Where the heavier nuclei go in HeH₅⁶⁺ as a piece of the triangular lattice

Sites 1–6 are fixed in the xy plane at (0,1), (0,3), (1,0), (1,2), (1,4) and (3,2), with x in units of 0.45 and y in units of 0.45√3. Arrangement I has He on 1; II has He on 3; III has He on 4; IV has He on 6. The other sites hold protons. An electron in ℝ³ has H = −½Δ − Σ Zᵢ/rᵢ in atomic units, Zᵢ being the 6 charges and rᵢ its distances to them. How do I, II, III and IV rank by the ground energy E, and by E + U with the nuclear repulsion U?

Bounds are rounded outwards (lower ones down, upper ones up). Differences and the percentage come from the printed bounds.

First, each one's point group, its repulsion, and the upper bound from an atomic orbital exp(−Zᵢrᵢ) on the best site:
I (Cs): U = 7/0.9 + 7/√2.43 + 2/1.8 + 3/√5.67 + 1/√9.72 is in [14.9600, 14.9601]. Site 1 feels the potential 2/0.9 + 2/1.56 + 1/2.38 ≈ 3.92, and gives E ≤ −5.74.
II (Cs): U = 6/0.9 + 6/√2.43 + 3/1.8 + 3/√5.67 + 2/√9.72 is in [14.0837, 14.0838]. Site 3 feels the potential 1/0.9 + 1/1.56 + 1/1.8 + 1/2.38 + 1/3.12 ≈ 3.05, and gives E ≤ −4.95.
III (C₂v): U = 8/0.9 + 7/√2.43 + 2/1.8 + 2/√5.67 + 1/√9.72 is in [15.6511, 15.6512]. Site 4 feels the potential 3/0.9 + 2/1.56 ≈ 4.62, and gives E ≤ −6.35.
IV (C₂v): U = 6/0.9 + 7/√2.43 + 4/1.8 + 2/√5.67 + 1/√9.72 is in [14.5400, 14.5401]. Site 6 feels the potential 1/0.9 + 2/1.56 + 2/1.8 ≈ 3.50, and gives E ≤ −5.40.

By Lieb's monotonicity theorem, E can't fall if none of the 15 distances shrinks. No matching of equal nuclei does that for any two of I, II, III and IV.

Write E = −k²/2. Relative to −½Δ + k²/2, each k/rᵢ has the eigenvalue 1/n on the nth shell of Sturmians (hydrogen orbitals with exponent k) about its site. Raising these to 1/(N+1) past shell N can only strengthen the attraction, and dropping them only weaken it, so finite matrices enclose E (Birman–Schwinger). The table has these enclosures, and how many of the 6 pairs they order.
N | I | II | III | IV | by E | by E+U | time
2 | [−7.24, −4.35] | [−7.01, −3.93] | [−7.42, −4.67] | [−7.05, −4.20] | 0 | 0 | 0.1 s
4 | [−6.24, −5.73] | [−5.74, −5.22] | [−6.61, −6.17] | [−6.03, −5.63] | 2 | 2 | 0.1 s
6 | [−6.13, −5.99] | [−5.61, −5.47] | [−6.54, −6.43] | [−5.949, −5.858] | 6 | 5 | 0.3 s
8 | [−6.105, −6.049] | [−5.576, −5.522] | [−6.516, −6.472] | [−5.931, −5.890] | 6 | 6 | 0.8 s
10 | [−6.096, −6.066] | [−5.567, −5.538] | [−6.509, −6.485] | [−5.924, −5.901] | 6 | 6 | 2.8 s

With the best bounds above, the differences in E are I − III in [0.389, 0.443], IV − I in [0.142, 0.195] and II − IV in [0.334, 0.386]. So III < I < IV < II. The widest enclosure is 3.3% of the least difference between III and II, 0.918. The differences in E + U are IV − II in [0.070, 0.123], I − IV in [0.224, 0.279] and III − I in [0.248, 0.303]. So II < IV < I < III.